Ground-state bootstrap of a Kerr oscillator with three-photon driving

A bosonic mode a has, with no cut-off on the number of quanta,
  H = a†²a² − 2a†a − (a†³ + a³) − 0.25(a†²a + a†a²).
Bound its lowest eigenvalue E₀ on both sides.

Bounds, including derived ones, are rounded outwards (lower ones down, upper ones up). Widths and growth factors come from the printed numbers, and keep two significant digits.

Means are taken in a ground state, averaged over complex conjugation, so they are real. The equation of motion is
  [a, H] = 2a†a² − 3a†² − 0.5a†a − 0.25a² − 2a
For y(m, n) = ⟨a†ᵐaⁿ⟩, stationarity is the recursion
  2(m − n) y(m + 1, n + 1) + 3n y(m + 2, n − 1) − 0.25(m − 2n) y(m + 1, n) − 0.25(2m − n) y(m, n + 1) − 3m y(m − 1, n + 2) + (m − n)(m + n − 3) y(m, n) + 3n(n − 1) y(m + 1, n − 2) + 0.25n(n − 1) y(m, n − 1) − 0.25m(m − 1) y(m − 1, n) − 3m(m − 1) y(m − 2, n + 1) + n(n − 2)(n − 1) y(m, n − 3) − m(m − 2)(m − 1) y(m − 3, n) = 0
Some of its first cases, as ⟨[O, H]⟩ = 0, are
  O = a: 2⟨a†a²⟩ − 3.25⟨a²⟩ − 0.5⟨a†a⟩ − 2⟨a⟩ = 0
  O = a²: 4⟨a†a³⟩ − 0.5⟨a³⟩ − 7⟨a†a²⟩ − 2⟨a²⟩ − 6.5⟨a⟩ = 0
  O = a†a²: 2⟨a†²a³⟩ + 3⟨a⁴⟩ − 6⟨a†a³⟩ − 0.75⟨a†²a²⟩ − 6⟨a²⟩ − 0.5⟨a†a⟩ = 0
  O = a³: 6⟨a†a⁴⟩ − 0.75⟨a⁴⟩ − 1.5⟨a†a³⟩ − 9⟨a†²a²⟩ − 1.5⟨a²⟩ − 18⟨a†a⟩ − 6 = 0
No operator lowers the ground energy, so ⟨O†[H, O]⟩ ≥ 0:
  O = a: −2⟨a†²a²⟩ + 3⟨a³⟩ + 0.75⟨a†a²⟩ + 2⟨a†a⟩ ≥ 0
  O = a†: 2⟨a†²a²⟩ − 3⟨a³⟩ − 0.75⟨a†a²⟩ + 2⟨a†a⟩ − ⟨a⟩ − 2 ≥ 0
  O = a†a: 9⟨a³⟩ + 0.25⟨a†a²⟩ ≥ 0
  O = a²: −4⟨a†³a³⟩ + 6⟨a†a⁴⟩ + 1.5⟨a†²a³⟩ + 2⟨a†²a²⟩ + 6⟨a³⟩ + 0.5⟨a†a²⟩ ≥ 0
  O = a†²: 4⟨a†³a³⟩ − 6⟨a†a⁴⟩ − 1.5⟨a†²a³⟩ + 22⟨a†²a²⟩ − 18⟨a³⟩ − 7.5⟨a†a²⟩ + 16⟨a†a⟩ − 6⟨a⟩ − 4 ≥ 0

For a short certificate, H equals −13.7 + v†Gv, where the positive pivots of G's Gaussian elimination show that it is a sum of squares:
  v = (a², a†a, a†², a, a†, 1), G = [0.44744, 0.1713, 0, −0.1945, −0.8473, −0.8392; 0.1713, 0.4819, −0.1713, 0.2957, −0.3697, −2.395; 0, −0.1713, 0.07066, −0.1527, 0.0185, 0.8536; −0.1945, 0.2957, −0.1527, 0.41546, 0.3282, −1.481; −0.8473, −0.3697, 0.0185, 0.3282, 1.61, 1.8137; −0.8392, −2.395, 0.8536, −1.481, 1.8137, 11.94868], pivots ≈ 0.45, 0.42, 1.8×10⁻⁴, 9.2×10⁻⁴, 4.2×10⁻⁴, 0.040
So E₀ ≥ −13.7.

By themselves, squares O†O with O above degree 2 add nothing, since their leading terms can't cancel. They count in the rows that impose both ⟨O†O⟩ ≥ 0 and ⟨O†[H, O]⟩ ≥ 0. The table has the least and greatest ⟨H⟩ that the constraints allow, for all O up to a degree, from exactly checked semidefinite duals. The width between them is relative to 0.308, the best upper bound's gain over the best coherent state, whose energy is about −13.014.

constraints | free moments | lower | upper | width | seconds
squares only | 8 | −13.653 | none | — | 0.01
both, degree 2 | 8 | −13.653 | −1.695 | 39 | 0.04
both, degree 3 | 11 | −13.350 | −3.314 | 33 | 0.06
both, degree 4 | 14 | −13.321808 | −6.586 | 22 | 0.1
both, degree 5 | 17 | −13.321762143 | −13.274 | 0.16 | 0.2
both, degree 6 | 20 | −13.321762102 | −13.32176125 | 2.8×10⁻⁶ | 0.5
both, degree 7 | 23 | −13.321762102 | −13.321762101 | 3.2×10⁻⁹ | 1

A trial state with 70 oscillator states gives E₀ ≤ −13.321762101. With constraints left out at degree 6, and a looser tolerance that alone can cost up to 4×10⁻⁹, each bound's distance from the opposite end of the best interval, [−13.321762102, −13.321762101], grows by the factor in brackets:

restriction | lower | upper
O above degree 2 only annihilates | −13.336 (×1.4×10⁷) | −3.731 (×1.1×10⁷)
O above degree 2 has at most one creation operator | −13.32192 (×1.6×10⁵) | −6.652 (×7.8×10⁶)
⟨O†[H, O]⟩ ≥ 0 only to degree 5, stationarity kept | −13.321762104 (×3.0) | −13.321687 (×88)
⟨O†O⟩ only to degree 5 | −13.321762105 (×4.0) | −13.3184 (×3900)

With ⟨H⟩ at most the trial state's energy, the constraints bound other means, beside uncertified values.

mean of | certified at degree 6 | an optimum with squares only
a†a | [5.23576, 5.23577] | 5.20
a†²a² | [28.76974, 28.76975] | 25.59
a† + a | [4.56854, 4.56856] | 3.07
a†² + a² | [10.65384, 10.65385] | 6.91

The best coherent state, rounded to a = 2.3, gives E₀ ≤ −13.013. The ratio ⟨a†²a²⟩/⟨a†a⟩² is in [1.0494, 1.0495], so the quanta are bunched. The variance of i(a† − a) is in [0.8176, 0.8177], below the vacuum's 1.